12 repelling beads joined by 11 springs into a tree

Classical beads a to l move in three dimensions. Each of the springs ab, bc, cd, cj, ck, cl, de, ef, eg, eh, ei has the energy r²/2, and each of the 66 pairs of beads adds 1/r, r being their distance. Springs can cross. Enclose the lowest energy E₀.

Bounds are rounded outwards (lower ones down, upper ones up), the best c down, and energies in other dimensions up. Unless stated otherwise, gaps come from the printed bounds.

For any w > 0, 1/r ≥ m(w) − wr²/2 with m = (3/2)w^(1/3), and equality at w = 1/r³. Giving each pair a weight w leaves Σ m(w) plus a quadratic form in the positions, with the matrix Ω = L − L(w), where L is the springs' graph Laplacian and L(w) that of the weights. So Ω ⪰ 0 proves E₀ ≥ Σ m(w).

Equal weights. The degrees are 1, 2, 5, 2, 5, 1, 1, 1, 1, 1, 1, 1, and det(λ − L) = λ(λ − 1)⁵(λ⁶ − 17λ⁵ + 103λ⁴ − 269λ³ + 301λ² − 119λ + 12). Its lowest nonzero root, 0.15145, must cover the eigenvalue 12w of L(w), so w = 0.01262 (rounded down) and E₀ ≥ 23.04.

Paths. There are 11, 22, 12, 17, 4 pairs at graph distances D = 1, 2, 3, 4, 5. Try w = c/D³. By Cauchy–Schwarz a pair's r² is at most D times the sum of r² along a shortest path, so it loads each spring there by c/D², shared equally among such paths. The loads, divided by c, are
cd: 1 + 5/4 + 9/9 + 17/16 + 4/25 = 4.4725
de: 1 + 5/4 + 8/9 + 17/16 + 4/25 = 4.3614
bc: 1 + 5/4 + 5/9 + 5/16 + 4/25 = 3.2781
cj ck cl: 1 + 4/4 + 2/9 + 4/16 = 2.4722
ef eg eh ei: 1 + 4/4 + 1/9 + 4/16 + 1/25 = 2.4011
ab: 1 + 1/4 + 4/9 + 1/16 + 4/25 = 1.9169
Loads up to 1 keep Ω ⪰ 0, so c ≈ 0.2236. The unrounded c gives m ≈ 0.9104, 0.4552, 0.3035, 0.2276, 0.1821 and E₀ ≥ 28.26. Testing Ω directly allows c = 0.3091, for 31.49.

Free weights. E is convex in the Gram matrix of the beads, so its minimum in 11 dimensions is easy to find, and its unrounded distances give the best w, here rounded down.
pairs | D | r | w | m | r in 3D
ab | 1 | 1.214 | 0.558 | 1.2349 | 1.22
bc | 1 | 1.624 | 0.233 | 0.9230 | 1.68
cd | 1 | 1.909 | 0.143 | 0.7844 | 1.94
cj ck cl | 1 | 1.332 | 0.423 | 1.1260 | 1.30
de | 1 | 1.880 | 0.15 | 0.7970 | 1.89
ef eg eh ei | 1 | 1.346 | 0.409 | 1.1134 | 1.35–1.36
ac | 2 | 2.837 | 0.0437 | 0.5283 | 2.90
bd | 2 | 3.207 | 0.0303 | 0.4676 | 3.62
bj bk bl | 2 | 2.203 | 0.0935 | 0.6808 | 2.01–2.02
ce | 2 | 3.789 | 0.0183 | 0.3953 | 3.83
df dg dh di | 2 | 2.727 | 0.0492 | 0.5496 | 2.66–2.81
dj dk dl | 2 | 2.620 | 0.0556 | 0.5725 | 2.44
fg fh fi gh gi hi | 2 | 2.003 | 0.124 | 0.7480 | 1.75–2.54
jk jl kl | 2 | 2.037 | 0.118 | 0.7357 | 2.23–2.24
ad | 3 | 4.347 | 0.0121 | 0.3444 | 4.84
aj ak al | 3 | 3.241 | 0.0293 | 0.4624 | 3.05
be | 3 | 5.002 | 0.00798 | 0.2997 | 5.51
cf cg ch ci | 3 | 4.515 | 0.0108 | 0.3316 | 4.46–4.64
ej ek el | 3 | 4.355 | 0.0121 | 0.3444 | 4.16–4.17
ae | 4 | 6.070 | 0.00447 | 0.2471 | 6.73
bf bg bh bi | 4 | 5.678 | 0.00546 | 0.2641 | 6.09–6.28
fj fk fl gj gk gl hj hk hl ij ik il | 4 | 5.040 | 0.00781 | 0.2976 | 4.46–5.24
af ag ah ai | 5 | 6.709 | 0.00331 | 0.2235 | 7.29–7.48
Ω has the diagonal 0.281, 0.868, 3.25, 1.301, 3.147, 0.127, 0.127, 0.127, 0.127, 0.119, 0.119, 0.119, and exact elimination finds only the positive pivots 0.281, 0.172, 0.411, 0.231, 0.831, 0.002, 0.002, 0.002, 0.0005, 0.0008, 0.0006. So E₀ ≥ 35.77. Weights of 14 digits (0.02 s) give 35.79, and with the best of 150 descents in 3D,
35.79 ≤ E₀ ≤ 36.03.

Relative to the upper bound, the gap is 36% with equal weights, 22% with paths, 13% with the best c and 0.67% with free weights. The relaxed optimum spans 7 dimensions (numerically), with Σx² = 69.6, 5.47, 2.07, 2.07, 2.01, 2.01, 2.01 along its principal axes. The trial has Σx² = 78.6, 5.70, 5.35. Of the gap, from unrounded values, 0.4% is the quadratic form Ω, and the tangents lose 99.6%, led by the rows of fg (53.2%), jk (8.5%) and bj (6.9%). The best energies found in 1D (44.81) and in 2D (36.78) obey the same bound.